Density-matrix conditions for a six-site cluster with 10 bonds in the Hubbard model

The six sites have one orbital each, and the 10 bonds are 1–2–3–4–5, 1–4, 1–5, 1–6, 2–4, 2–5 and 3–5. The Hamiltonian is H = −Σ tᵢⱼhᵢⱼ + U Σ nᵢ↑nᵢ↓, where hᵢⱼ = Σσ (c†ᵢσ cⱼσ + h.c.) hops along a bond. The hopping tᵢⱼ is 0.3 on 2–4, 2–5 and 4–5, and 1 on the other bonds, with U = 4.

We bound E₀, the lowest energy of this finite lattice model with seven electrons and any spin, by minimizing ⟨H⟩ under conditions that every two-electron density matrix obeys. The dual solutions are verified in interval arithmetic.

Bounds are rounded outwards (lower ones down, upper ones up). Gaps, gains and their percentages come from the printed numbers.

The one-electron levels are −2.852, −0.703, 0.300 (twice), 0.649 and 2.305, so seven free electrons leave an open shell, with three in the two orbitals at 0.300. The best determinant found gives E₀ ≤ 0.227 and a Lanczos vector of spin 3/2 over 300 determinants gives E₀ ≤ −0.103, a correlation energy of 0.330.

Averaged over spin rotations and the six permutations of the sites that preserve H, the one- and two-electron density matrices have 124 distinct entries, which fix ⟨H⟩ and are tied by ⟨Σnᵢ⟩ = 7 and ⟨c†c(Σnᵢ − 7)⟩ = 0. Condition D asks for ⟨A†A⟩ ≥ 0 for every combination A of products cc, which gives blocks of 21 singlet and 15 triplet pairs. Alone, it lets all 21 electron pairs take the ground state of two electrons with the one-body terms divided by 6. That energy is at least −0.7809 for a singlet and −0.5924 for a triplet, so E₀ ≥ 21×(−0.7809) = −16.3989. This puts 6.09 electrons in one orbital.

Q does the same for c†c†, and G for c†c less a constant, with 36 charge and 36 spin operators. T1 and T2 ask for ⟨A†A + AA†⟩ ≥ 0 with A made of ccc or of c†cc, in which three-electron terms cancel; T2 has 216 spin-½ and 90 spin-3/2 operators. Symmetry splits the blocks further.

conditions | largest block | seconds | E₀ ≥ | gap/correlation energy
DQ | 16 | 0.04 | −0.854 | 228%
DG | 26 | 0.06 | −1.032 | 282%
DQG | 26 | 0.07 | −0.462 | 109%
DQG + T1 | 45 | 0.1 | −0.282 | 54%
DQG + T2 terms within a bond | 44 | 0.1 | −0.461 | 108%
DQG + T2 terms on any two sites | 68 | 0.1 | −0.422 | 97%
DQG + T1 + T2 | 140 | 0.9 | −0.215 | 34%
DQG at Sᶻ = ½, without the spin average | 51 | 0.3 | −0.377 | 83%

The optima found violate the missing conditions by these lowest eigenvalues, for A with a unit vector of coefficients over distinct products of spin orbitals.

optimum | Q (singlet, triplet) | G (charge, spin) | T1 (spin ½, 3/2) | T2 (spin ½, 3/2)
D | −2.3, −2.3 | −3.5, −15 | −2.4, −2.4 | −15, −15
DQ | imposed | −0.14, −0.16 | −0.10, −0.068 | −0.23, −0.21
DG | −0.22, −0.033 | imposed | −0.21, −0.037 | −0.26, −0.064
DQG | imposed | imposed | −0.055, −0.011 | −0.074, −0.046
DQG + T1 | imposed | imposed | imposed | −0.019, −0.029

A most violated T2 operator at the DQG optimum has 0%, 62% and 38% of its weight on one, two and three sites. Of the 0.247 that T1 and T2 gain together, T1 alone brings 73% and T2 within bonds 0.4%. Taking one block out of DQG lowers its unrounded bound by 0.520 for Q's singlets, 0.195 for G's spin block, 0.063 for D's singlets, 0.030 for G's charge block and 0.015 for Q's triplets, and by under 0.001 for D's triplets. Some of the uncertified optimal moments compare with the symmetry-averaged trial state's as follows.

moment | DQ | DQG | all five | trial state
⟨n₁⟩ | 1.184 | 1.211 | 1.231 | 1.231
⟨n₂⟩ | 1.157 | 1.135 | 1.116 | 1.101
⟨n₃⟩ | 1.186 | 1.216 | 1.218 | 1.292
⟨n₆⟩ | 1.159 | 1.169 | 1.203 | 1.173
⟨n₁↑n₁↓⟩ | 0.219 | 0.268 | 0.300 | 0.307
⟨n₂↑n₂↓⟩ | 0.168 | 0.156 | 0.150 | 0.143
⟨n₃↑n₃↓⟩ | 0.208 | 0.247 | 0.258 | 0.329
⟨n₆↑n₆↓⟩ | 0.172 | 0.185 | 0.222 | 0.196
⟨h₁₂⟩ | 0.622 | 0.643 | 0.648 | 0.632
⟨h₁₆⟩ | 1.126 | 1.023 | 1.019 | 1.031
⟨h₂₃⟩ | 0.758 | 0.700 | 0.684 | 0.681
⟨h₂₄⟩ | −0.005 | 0.087 | 0.137 | 0.202
⟨S₁·S₂⟩ | −0.145 | −0.118 | −0.095 | −0.067
⟨S₁·S₆⟩ | −0.463 | −0.260 | −0.221 | −0.232
⟨S₂·S₃⟩ | −0.270 | −0.170 | −0.146 | −0.042
⟨S₂·S₄⟩ | 0.019 | 0.087 | 0.108 | 0.161
natural occupation 3 | 1.159 | 1.091 | 1.048 | 1.011
natural occupation 4 | 1.159 | 1.091 | 1.048 | 1.000
natural occupation 5 | 0.761 | 0.910 | 0.961 | 1.000

As U varies, the first three rungs give these lower bounds.

U | best determinant | trial spin | E₀ ≤ | DQ | DG | DQG | last gap/correlation energy
−4 | −15.461 | 1/2 | −16.002 | −45.136 | −17.337 | −17.288 | 238%
1 | −4.236 | 1/2 | −4.309 | −4.490 | −4.521 | −4.355 | 63%
2 | −2.656 | 3/2 | −2.787 | −3.162 | −3.197 | −2.937 | 115%
4 | 0.227 | 3/2 | −0.103 | −0.854 | −1.032 | −0.462 | 109%
8 | 4.971 | 3/2 | 4.560 | 3.389 | 2.400 | 3.938 | 151%
16 | 13.105 | 3/2 | 12.938 | 11.546 | 7.984 | 12.179 | 454%